Whole electrons as constraints: HBSi⁻ as the B–Si bond stretches, (7e, 7o)

The model geometry is linear, with these bond lengths in Å: B–Si 1.83; B–H 1.22. From there B–Si is set to r = 1.83, 2.7, 3.1 and 3.7 Å, the pieces moving rigidly. At each point H is the Coulomb Hamiltonian of 7 electrons in the 7 active orbitals of a ²B₁ CASSCF/cc-pVDZ solution, with 7 inner orbitals (5 a₁, 1 b₁, 1 b₂) kept full. This finite model is defined by its integrals in double precision, and its lower bounds say nothing about the continuum.

The active orbitals are rotated to diagonalize their Löwdin population on one side of the bond, A (B and H), assigned to A if that exceeds ½, and made natural within each side. At 3.7 Å, A has orbitals 1, 2 and 3 of these (C2v labels):
1 (a₁): σ on B; B 2s 57%, B 2p 39%
2 (b₂): B 2pπ
3 (b₁): B 2pπ
4 (a₁): Si 3sσ
5 (b₂): Si 3pπ
6 (b₁): Si 3pπ
7 (a₁): Si 3pσ

E(r) is H's lowest doublet eigenvalue, in millihartree (mEh) from −314.153 hartree, and the stretching energy is E(3.7 Å) − E(1.83 Å). Do the density-matrix lower bounds share out fractions of an electron, and what does it buy to forbid that?

Energy bounds are rounded outwards (lower ones down, upper ones up). The gaps and percentages that follow come from the printed numbers.

⟨H⟩ is linear in the one- and two-electron density matrices (the moments), so its minimum under conditions that every state obeys is a lower bound, here certified in interval arithmetic. The minimizing moments are called the optimum. With annihilators a, occupations n = a†a and their total N, ⟨B†B⟩ ≥ 0 for any linear combination B of monomials aa (D), a†a† (Q) or a†a (G). For aaa (T1) or a†aa (T2), the three-electron terms cancel in ⟨B†B + BB†⟩ ≥ 0. With S_z = S = 1/2, the sum rules are ⟨X(N↑ − 4)⟩ = ⟨X(N↓ − 3)⟩ = ⟨XS₊⟩ = 0 for X = 1 or a†a.

A count K, meaning a sum of occupations with integer coefficients, has integer eigenvalues, so ⟨(K − j)(K − j − 1)⟩ ≥ 0 for every whole j. This cut is linear in the moments. It says that if ⟨K⟩ has the fractional part f, then K's variance is at least f(1 − f), where G only asks for 0.

Full CI gives a numerically exact trial state Ψ, and a stretching energy of 147.603 mEh. Each lower bound below is followed by its gap to the trial energy, as a share of that. N_A counts the active electrons on A, and is listed by its mean and variance (rounded and uncertified). A ! marks a variance that no state could have.
r | E ≤ | N_A in Ψ | E ≥ by DQG | its N_A | E ≥ by DQG+T1+T2 | its N_A
1.83 Å | 0.165 | 2.736, 0.716 | −16.55 (11%) | 2.773, 0.639 | −0.505 (0.45%) | 2.738, 0.708
2.7 Å | 87.43 | 2.396, 0.405 | 68.17 (13%) | 2.435, 0.330 | 85.09 (1.6%) | 2.403, 0.384
3.1 Å | 118.944 | 2.399, 0.307 | 101.31 (12%) | 2.431, 0.225 ! | 117.011 (1.3%) | 2.403, 0.290
3.7 Å | 147.768 | 2.390, 0.252 | 128.58 (13%) | 2.433, 0.144 ! | 145.908 (1.3%) | 2.397, 0.231 !
So at 3.7 Å, DQG and DQG+T1+T2 share the charge between the sides as no state or mixture of states could.

At 3.7 Å, Ψ has the leading weights |1102111⟩ 0.582, |2102110⟩ 0.369, |2002210⟩ 0.015, |0122110⟩ 0.013 (digits are occupations), and the mean occupations 1.37, 0.99, 0.03, 1.99, 1.01, 1.00, 0.61. The DQG optimum has 1.45, 0.89, 0.10, 1.98, 1.04, 1.01, 0.54. A search over coefficients 0 and ±1 now adds, at first one at a time, cuts that are violated by over 0.001 (n with no arrow counts both spins). Each line describes the optimum under the cuts above it, only the first few are shown, and a sum marked ≈ was taken before rounding. From DQG, each line's cut is the best of up to six tried, except an opening one for N_A.

From DQG, where E ≥ 128.58:
K = N_A = n₁ + n₂ + n₃ has the mean 1.451 + 0.886 + 0.097 ≈ 2.433 and, from its terms' variances and covariances, the variance 0.315 + 0.112 + 0.171 + 2(−0.064 − 0.110 − 0.053) ≈ 0.144, below 0.433×0.567 = 0.246 (in Ψ, 2.390 and 0.252). Imposing ⟨(K − 2)(K − 3)⟩ ≥ 0 gives E ≥ 136.16, with 40% of the gap closed.
K = n₁↓ + n₂ + n₃↓ + n₅ has the mean 2.760 and the variance 0.163, below 0.760×0.240 = 0.182 (in Ψ, 2.777 and 0.176). Imposing ⟨(K − 2)(K − 3)⟩ ≥ 0 gives E ≥ 136.21, with 40% of the gap closed so far.

From DQG+T1+T2, where E ≥ 145.908:
K = N_A = n₁ + n₂ + n₃ has the mean 2.3966 and the variance 0.2312, below 0.3966×0.6034 = 0.2393 (in Ψ, 2.3898 and 0.2523). Imposing ⟨(K − 2)(K − 3)⟩ ≥ 0 gives E ≥ 145.996, with 4.7% of the gap closed.

At 2.7 Å, the orbitals are 1 [σ on B, a₁], 2 [B 2pπ, b₂], 3 [B 2pπ, b₁], 4 [Si 3sσ, a₁], 5 [Si 3pπ, b₂], 6 [Si 3pπ, b₁] and 7 [Si 3pσ, a₁], with the first 3 on A. Ψ has the leading weights |1102111⟩ 0.418, |2102110⟩ 0.279, |1112101⟩ 0.060, |2002210⟩ 0.050, and the mean occupations 1.29, 0.95, 0.15, 1.98, 1.05, 0.88, 0.69. The DQG optimum has 1.29, 0.90, 0.25, 1.95, 1.00, 0.92, 0.68.

From DQG, where E ≥ 68.17:
K = n₂ + n₄↓ + n₅ has the mean 0.898 + 0.975 + 1.005 ≈ 2.878 and, from its terms' variances and covariances, the variance 0.175 + 0.024 + 0.188 + 2(−0.002 − 0.152 − 0.006) ≈ 0.066, below 0.878×0.122 = 0.107 (in Ψ, 2.994 and 0.019). Imposing ⟨(K − 2)(K − 3)⟩ ≥ 0 gives E ≥ 68.31, with 0.7% of the gap closed.
K = n₃↑ + n₆↑ − n₃↓ − n₅↓ has the mean 0.585 and the variance 0.215, below 0.585×0.415 = 0.243 (in Ψ, 0.575 and 0.252). Imposing ⟨K(K − 1)⟩ ≥ 0 gives E ≥ 68.39, with 1.1% of the gap closed so far.

The lower bounds after up to 24 such cuts each (at most 12 a round), with the share of each gap that the cut for N_A alone closes, and that all of them close (– if the search found none violated by over 0.001 at the start, or there was no gap):
r | DQG and cuts | N_A alone | all cuts | DQG+T1+T2 and cuts | N_A alone | all cuts
1.83 Å | −16.45 (11%) | – | 0.6% | −0.505 (0.45%) | – | –
2.7 Å | 68.44 (13%) | – | 1.4% | 85.09 (1.6%) | – | –
3.1 Å | 101.68 (12%) | 1.3% (E ≥ 101.54) | 2.1% | 117.011 (1.3%) | – | –
3.7 Å | 136.29 (7.8%) | 40% (E ≥ 136.16) | 40% | 145.996 (1.2%) | 4.7% (E ≥ 145.996) | 4.7%

At 3.7 Å, DQG with cuts (12 s, the whole search included) is still looser than DQG+T1+T2 without (3.8 s). In this orbital space the stretching energy is at least 128.58 − 0.165 = 128.415 mEh by DQG, and at least 145.996 − 0.165 = 145.831 by DQG+T1+T2 and cuts.